Weighted clusters for the spin-1/2 Heisenberg model in a field on the simplex-decorated hyperoctagon lattice, J = (1, 1), h = 0.8

Spins 1/2 sit on the infinite hyperoctagon lattice with every site replaced by a fully connected group of sites, one for each of its bonds. Its 3D cell has twelve sites (A1 to A12), and A11(0,0,1) is A11 shifted by (0,0,1) cells. Each cell's 18 bonds form two symmetry classes:
class 1, J₁ = 1: A1–A9, A1–A11, A2–A3, A2–A4, A3–A4, A5–A7, A5–A8, A6–A10, A6–A12, A7–A8, A9–A11, A10–A12 (making triangles)
class 2, J₂ = 1: A1–A2, A3–A5, A4–A6, A7–A11(0,0,1), A8–A10(−1,0,0), A9–A12(0,1,0) (making dimers)
H = Σ J Sᵢ·Sⱼ − h Σ Sᶻᵢ counts each bond once, with h = 0.8 and ħ = 1. Bound the ground-state energy per site, e.

Bounds are rounded outwards (lower ones down, upper ones up), and a tiny safety margin can shift even round values. Unless stated otherwise, gaps and percentages come from the printed numbers.

Let c₁, c₂ be the means of ⟨S·S⟩ over each class and m that of ⟨Sᶻ⟩ over the sites. Then e = c₁ + 0.5 c₂ − 0.8 m. Let each bond take the field (4/15)|J| from each end. One bond splits by its total Sᶻ, with levels −0.75, 0.25, −1/60, 31/60. Term by term, e ≥ −(3/2) × 0.75 = −1.1250.

Any state bounds e from above. These repeat a unit along the given cell vectors, perhaps with commuting or disjoint gates on top, so that interval arithmetic can evaluate them on the infinite lattice.
optimized unit | repeated by | e ≤
24 unentangled spins | (1,1,2) (1,0,0) (0,1,0) | −0.3121
twelve spins with 18 commuting gates exp(−iθSᶻSᶻ), one a bond, in local axes | (1,0,0) (0,1,0) (0,0,1) | −0.4317
two 12-site clusters | (1,1,0) (1,0,1) (0,1,1) | −0.4447
two 12-site clusters joined by five 4-site gates | (1,1,2) (1,0,0) (0,1,0) | −0.4705

For Anderson's cluster bound, spread one cell's total couplings, 12 for c₁, 6 for c₂ and −9.6 for m, over the matching terms in a cluster, to make an operator W. Averaged over its symmetry copies, ⟨W⟩ = 12e in the ground state, so e ≥ λ/12 for its lowest eigenvalue λ. The weights can be tuned, and other terms added with weights that cancel over equivalent places, since neither changes that average. These are six of 38 clusters tried with tuned weights, each the best trade-off of bound and simplicity in its size range, except III, picked as a weaker contrast:
I, A1 with two of its three neighbours and two further sites: A1, A9, A11, A7(0,0,−1), A12(0,1,0)
II, a class-1 triangle with its three neighbours: A1, A9, A11, A2, A7(0,0,−1), A12(0,1,0)
III, a class-2 bond with its four neighbours: A1, A2, A3, A4, A9, A11
IV, a class-2 bond with its four neighbours and three further sites: A1, A2, A3, A4, A9, A11, A5, A6, A7(0,0,−1)
V, a class-2 bond with its four neighbours and four further sites: A1, A2, A3, A4, A9, A11, A5, A6, A7(0,0,−1), A12(0,1,0)
VI, A1 with its three neighbours and ten further sites: A1, A2, A9, A11, A3, A4, A7(0,0,−1), A12(0,1,0), A8(0,0,−1), A10(0,1,0), A5(0,0,−1), A6(0,1,0), A5, A6

The table has certified lower bounds on e, with the number of free weights in brackets. The gap is from a row's best bound to the best trial state's energy, relative to that energy's magnitude, 0.4705.
cluster | sites | bonds by class | equal weights | tuned weights | added pair terms | added three-site terms | gap | seconds
I | 5 | 3+2 | −0.5994 | −0.5306 (3) | −0.5240 (7) | −0.5206 (13) | 11% | 0.2
II | 6 | 3+3 | −0.5429 | −0.5157 (1) | none free | none free | 9.6% | 0.3
III | 6 | 6+1 | −0.6251 | −0.5283 (2) | −0.5282 (4) | −0.5264 (5) | 12% | 0.5
IV | 9 | 6+4 | −0.5489 | −0.5078 (16) | −0.5045 (68) | not run | 7.2% | 0.8
V | 10 | 6+5 | −0.5374 | −0.5026 (4) | −0.5015 (14) | −0.4955 (40) | 5.3% | 3
VI | 14 | 12+5 | −0.5558 | −0.4996 (15) | −0.4978 (79) | not run | 5.8% | 39
On V, tuned weights close 52% of the gap from −0.5374, added pair terms 1.6% and added three-site terms 9.0%.

Number the sites of V from 1 to 10. Each row's terms share its weight evenly.
for | terms | equal weight | mean in a ground state of that W | tuned weight
c₁ | 1–5, 1–6, 2–3, 2–4 | 8 | −0.351 | 8.53
c₁ | 3–4, 5–6 | 4 | 0.009 | 3.47
c₂ | 1–2 | 1.2 | −0.048 | 2.82
c₂ | 3–7, 4–8, 5–10, 6–9 | 4.8 | −0.554 | 3.18
m | 1, 2 | −1.92 | 0.230 | −4.03
m | 3, 4, 5, 6 | −3.84 | −0.084 | −3.88
m | 7, 8, 9, 10 | −3.84 | 0.219 | −1.69
Equal weights let c₁ be −0.351 on 1–5 but 0.009 on the equivalent 3–4. Tuning gives these two terms the weights 2.1 and 1.7, and both means become −0.203 in a mixture of the tuned W's lowest states. For total Sᶻ = −1, 0, 1, 2, 3, W's lowest levels are −5.1020, −6.0301, −6.0321, −6.0296, −5.6143, and no other sector goes below the least of them. With these rounded weights, interval Cholesky factorization proves W ≥ −6.0322, so e ≥ −0.5027. The table's −0.5026 comes from a separate certificate, with the weights tuned to seven decimals.

That optimum still tells apart operators that the lattice makes equivalent. Added terms equalize the sets (a), (b) and (c) in turn, each the best of up to four tried, using four of the ten further free weights.
set | added terms | mean just before its turn | weight
(a) | Sᶻ₁Sᶻ₂ | −0.144 | −1.859
(a) | Sᶻ₃Sᶻ₇, Sᶻ₄Sᶻ₈, Sᶻ₅Sᶻ₁₀, Sᶻ₆Sᶻ₉ | −0.139 | 1.859
(b) | SˣSˣ + SʸSʸ on 1–3, 1–4, 2–5, 2–6 | 0.073 | 1.038
(b) | SˣSˣ + SʸSʸ on 1–9, 1–10, 2–7, 2–8 | 0.068 | −0.142
(b) | SˣSˣ + SʸSʸ on 3–8, 4–7, 5–9, 6–10 | 0.063 | −0.896
(c) | SˣSˣ + SʸSʸ on 1–7, 1–8, 2–9, 2–10 | −0.052 | 0.302
(c) | SˣSˣ + SʸSʸ on 7–8, 9–10 | −0.066 | −0.302
The seven earlier weights are now 8.781, 3.219, 3.642, 2.358, −3.949, −3.885, −1.766. With this rounding, W ≥ −6.0234, so e ≥ −0.5020, a gain of 0.0007. With unrounded weights, the three steps bring 19%, 55% and 26% of the gain. The table's −0.5015 comes from a separate certificate, with all 14 free weights tuned to seven decimals.

The best lower bound is the table's entry for V with added three-site terms, whose certificate isn't printed. So −0.4955 ≤ e ≤ −0.4705, which is 0.1584 to 0.1834 below the unentangled state's −0.3121. Diagonalizing 12 sites with periods (1,0,0) (0,1,0) (0,0,1) gives an uncertified −0.4844.
uncertified mean | optimum of cluster V | best trial state | difference × coefficient in e
c₁ | −0.1983 | −0.1735 | 0.0248
c₂ | −0.4557 | −0.4554 | 0.0002
m | 0.0866 | 0.0867 | −0.0001
The last column adds up to 0.0249, which differs from cluster V's gap of 0.0250 owing to rounding.

Retuning cluster V, without added terms, at other values of h gives these bounds, beside its uncertified means:
h | e ≥ | c₁ | c₂ | m
0.2 | −0.4831 | −0.19 | −0.58 | 0.001
0.4 | −0.4849 | −0.19 | −0.57 | 0.02
0.6 | −0.4905 | −0.20 | −0.53 | 0.04
1 | −0.5238 | −0.20 | −0.39 | 0.13
1.2 | −0.5518 | −0.20 | −0.36 | 0.15
1.6 | −0.6202 | −0.17 | −0.26 | 0.20
Used as a trial state at another h, the original ground state has energy e + (−m)(h − 0.8), which can't be below that row's bound. Since e ≤ −0.4705, h = 1.6 gives m ≤ (−0.6202 + 0.4705)/(−0.8) ≤ 0.188 and h = 0.2 gives m ≥ (−0.4831 + 0.4705)/0.6 ≥ −0.021.